Onsager's bound for 45 line charges in a round harmonic trap

45 classical line charges (or point vortices) move in a plane: 20 of kind A (charge q = 1, stiffness s = 1) and 25 of kind B (charge q = 1, stiffness s = 4). A pair at distance r has the energy −qq′ ln r, and the trap gives each particle qsρ²/2, where ρ is its distance from the centre. Enclose the lowest energy E₀.

Bounds are rounded outwards (lower ones down, upper ones up). Percentage gaps come from the printed bounds.

Onsager's idea is to smear each charge over a disc of radius a. By Newton's theorem that can only lower the repulsions, and it adds the self-energy q²(1/8 − ½ ln a). The result is a charged fluid, whose energy is convex in its density, so it can't lie below the fluid's equilibrium.

The fluid. A layer that encloses the charge y balances at ρ² = y/s, and adds (y/2)(1 − ln(y/s)) per unit charge, whose integral is y²(3/8 − ¼ ln(y/s)). Stiffer kinds lie inside, with empty gaps between them.
kind | y | ρ | energy
B | 0 to 25 | 0 to 2.5 | −51.966
A | 25 to 45 | 5 to 6.708 | −899.174
The total is −951.140.

Smearing also raises a particle's trap energy by (1/4)qsa². The two costs are least at a² = q/s, when the disc has the fluid's density, and then total q²(3/8 − ½ ln a). The table uses the unrounded a.
kind | a | cost each | cost in all
A | 1 | 0.375 | 7.500
B | 0.5 | 0.72157 | 18.039
Subtracting 25.539 gives E₀ ≥ −976.679.

The best of 300 numerical descents gives −976.679 ≤ E₀ ≤ −976.412. Its particles lie at these ρ:
kind | fluid | crystal | 2a | median distance to the nearest particle of any kind
A | 5.00–6.71 | 20 at 5.87 | 2.00 | 1.84
B | 0.00–2.50 | 3 at 0.52, 8 at 1.20–1.35, 14 at 2.05–2.13 | 1.00 | 0.86

Overlapping discs account for 10.0% of the gap (uncertified, from unrounded values): 20 AA pairs within 2.00, the closest at 1.84 (1.3%) and 40 BB pairs within 1.00, the closest at 0.83 (8.7%). The rest is the smeared crystal's energy above the fluid's. Relative to Σq² = 45, the gap is 0.59%. Other shapes, each at its best size, do no better:
smearing | lower bound | gap
hollow rings | −978.86 | 5.4%
Gaussian clouds | −977.55 | 2.5%
discs of one radius, 0.612 | −979.05 | 5.9%